Weighted clusters for the SU(3) Heisenberg model on the triakis triangular lattice with centred triangles, J = (1, 1, 1, 1)

SU(3) spins, each with three colours, sit on the infinite triakis triangular lattice with centred triangles. Its 2D cell has nine sites (A, B1, B2, C1 to C6), and A(1,0) is A shifted by (1,0) cells. Each cell's 27 bonds form four symmetry classes:
class 1, J₁ = 1: A–A(1,0), A–A(0,1), A–A(1,−1) (making a connected net)
class 2, J₂ = 1: A–B1, A–B1(−1,0), A–B1(0,−1), A–B2, A–B2(0,−1), A–B2(1,−1) (making a connected net)
class 3, J₃ = 1: A–C1, A–C1(1,−1), A–C2, A–C2(0,−1), A–C3, A–C3(0,−1), A–C4(−1,0), A–C4(0,−1), A–C5, A–C5(−1,0), A–C6, A–C6(1,0) (spokes, making a connected net)
class 4, J₄ = 1: B1–C2, B1–C4, B1–C5, B2–C1, B2–C3, B2–C6(0,1) (spokes, making three-arm stars)
H = Σ J Pᵢⱼ counts each bond once. Pᵢⱼ swaps two sites' colours. Bound the ground-state energy per site, e.

Bounds are rounded outwards (lower ones down, upper ones up). Unless stated otherwise, gaps and percentages come from the printed numbers.

Let p₁, p₂, p₃, p₄ be the means of ⟨P⟩ over each class. Then e = (1/3)p₁ + (2/3)p₂ + (4/3)p₃ + (2/3)p₄. The contents of Young diagrams with at most three rows show 3p₂ + 3p₄ ≥ −2 on a six-arm star (B1, A, C2, C4, C5, A(1,0), A(0,1)), 12p₃ ≥ −2 on a twelve-arm star and 6p₁ + 12p₃ ≥ −2 on an 18-arm star. Multiplying by 2/9, 1/18 and 1/18 and summing gives e ≥ −0.6667.

Any state bounds e from above. These repeat a unit along the given cell vectors, perhaps with commuting or disjoint gates on top, so that interval arithmetic can evaluate them on the infinite lattice.
optimized unit | repeated by | e ≤
27 unentangled spins | (1,1) (1,−2) | 0.3050
one 10-site and two 4-site clusters | (1,0) (1,−2) | −0.0435
one 9-site cluster joined by three 3-site gates | (1,0) (0,1) | −0.1049

For Anderson's cluster bound, spread one cell's total couplings, 3 for p₁, 6 for p₂, 12 for p₃ and 6 for p₄, over the matching terms in a cluster, to make an operator W. Averaged over its symmetry copies, ⟨W⟩ = 9e in the ground state, so e ≥ λ/9 for its lowest eigenvalue λ. The weights can be tuned, and other terms added with weights that cancel over equivalent places, since neither changes that average. These are five of 38 clusters tried with tuned weights, each the best trade-off of bound and simplicity in its size range, except IV, picked as a weaker contrast:
I, B1 with five of its six neighbours: B1, C4, A(1,0), A(0,1), C2, C5
II, B1 with its six neighbours and one further site: B1, C4, A(1,0), A(0,1), A, C2, C5, C1(1,0)
III, B1 with its six neighbours and two further sites: B1, C4, A(1,0), A(0,1), A, C2, C5, C1(1,0), B2(1,0)
IV, a class-1 triangle with six of its 52 neighbours: A, A(1,0), A(0,1), C3, C1(1,0), C6(1,0), B2, B2(1,0), B2(1,−1)
V, C1 with its three neighbours and seven further sites: C1, B2, A(0,1), A, A(−1,1), C3, C6(0,1), C2, C5(−1,1), B1, B1(−1,1)

The table has certified lower bounds on e, with the number of free weights in brackets. The gap is from a row's best bound to the best trial state's energy, relative to 1.1049, that state's depth below the infinite-temperature energy 1.
cluster | sites | bonds by class | equal weights | tuned weights | added pair terms | added three-site terms | gap | seconds
I | 6 | 1+2+4+3 | −1.3129 | −1.0622 (2) | −1.0054 (3) | −0.9260 (6) | 74% | 0.3
II | 8 | 3+3+8+3 | −0.7895 | −0.7736 (6) | −0.7735 (8) | −0.7600 (20) | 59% | 1
III | 9 | 3+5+8+4 | −0.8966 | −0.7153 (8) | −0.7150 (11) | −0.6890 (28) | 53% | 2
IV | 9 | 3+6+6+3 | −1.2905 | none free | none free | none free | 107% | 0.1
V | 11 | 3+7+10+5 | −0.8151 | −0.6203 (10) | −0.6140 (15) | not run | 46% | 14
On V, tuned weights close 27% of the gap from −0.8151 and added pair terms 0.89%. The 8 sites of II beat the 9 of IV by 0.5305.

Number the sites of V from 1 to 11. Each row's terms share its weight evenly.
for | terms | equal weight | mean in a ground state of that W | tuned weight
p₁ | 3–4, 3–5 | 2 | 0.676 | 2.483
p₁ | 4–5 | 1 | 0.239 | 0.517
p₂ | 2–3 | 6/7 | −0.534 | 1.359
p₂ | 2–4, 2–5 | 12/7 | −0.060 | 1.744
p₂ | 3–10, 3–11 | 12/7 | −0.032 | 2.076
p₂ | 4–10, 5–11 | 12/7 | −0.551 | 0.821
p₃ | 1–4, 1–5 | 2.4 | −0.270 | 1.848
p₃ | 3–6, 3–7 | 2.4 | −0.294 | 4.13
p₃ | 3–8, 3–9 | 2.4 | −0.141 | 2.966
p₃ | 4–6, 5–7 | 2.4 | −0.257 | 2.009
p₃ | 4–8, 5–9 | 2.4 | −0.590 | 1.047
p₄ | 1–2 | 1.2 | −0.274 | 1.73
p₄ | 2–6, 2–7 | 2.4 | −0.390 | 3.848
p₄ | 8–10, 9–11 | 2.4 | −0.991 | 0.422
Equal weights let p₃ be −0.590 on 4–8 but −0.141 on the equivalent 3–8. Tuning gives these two terms the weights 0.52 and 1.5, and both means become −0.300 in a mixture of the tuned W's lowest states. For the Young diagrams [5,4,2], [4,4,3], [5,3,3], [6,3,2], [7,2,2], W's lowest levels are −5.5822, −5.5820, −5.5819, −5.5634, −5.1298, and no other sector goes below the least of them. With these rounded weights, interval Cholesky factorization proves W ≥ −5.5822, so e ≥ −0.6203.

That optimum still tells apart operators that the lattice makes equivalent. Added terms equalize the sets (a), (b) and (c) in turn, each the best of up to four tried, using three of the five further free weights.
set | added terms | mean just before its turn | weight
(a) | P on 1–6, 1–7 | 0.389 | −0.27
(a) | P on 6–7 | 0.641 | 0.27
(b) | P on 2–8, 2–9 | 0.507 | −0.101
(b) | P on 6–10, 7–11 | 0.602 | 0.101
(c) | P on 1–10, 1–11 | 0.460 | −0.076
(c) | P on 6–11, 7–10 | 0.551 | 0.076
The 14 earlier weights are now 2.586, 0.414, 1.531, 1.479, 2.139, 0.851, 1.611, 4.443, 3.106, 1.846, 0.994, 1.674, 3.887, 0.439. With this rounding, W ≥ −5.5308, so e ≥ −0.6146, a gain of 0.0057. With unrounded weights, the three steps bring 76.7%, 14.6% and 8.7% of the gain. The table's −0.6140 comes from a separate certificate, with all 15 free weights tuned to seven decimals.

The best lower bound is the table's entry for V with added pair terms, whose certificate isn't printed. So −0.6140 ≤ e ≤ −0.1049, which is 0.4099 to 0.9190 below the unentangled state's 0.3050.
uncertified mean | optimum of cluster V | best trial state | difference × coefficient in e
p₁ | 0.1383 | 0.6120 | 0.1579
p₂ | 0.0356 | 0.0229 | −0.0085
p₃ | −0.3008 | −0.0756 | 0.3003
p₄ | −0.4242 | −0.3352 | 0.0593
The last column adds up to 0.5090, which differs from cluster V's gap of 0.5091 owing to rounding.

Retuning cluster III, without added terms, at other values of J₃ gives these bounds, beside its uncertified means:
J₃ | e ≥ | p₁ | p₂ | p₃ | p₄
0.25 | −0.4802 | −0.80 | 0.25 | 0.08 | −0.61
0.5 | −0.5065 | −0.34 | 0.09 | −0.20 | −0.48
0.75 | −0.5981 | −0.004 | −0.05 | −0.32 | −0.37
1.25 | −0.8489 | 0.37 | −0.09 | −0.42 | −0.32
1.5 | −0.9915 | 0.40 | −0.08 | −0.44 | −0.30
2 | −1.2886 | 0.42 | −0.06 | −0.45 | −0.26
Used as a trial state at another J₃, the original ground state has energy e + ((4/3)p₃)(J₃ − 1), which can't be below that row's bound. Since e ≤ −0.1049, J₃ = 2 gives p₃ ≥ (−1.2886 + 0.1049)/(4/3) ≥ −0.888 and J₃ = 0.25 gives p₃ ≤ (−0.4802 + 0.1049)/(−1) ≤ 0.376.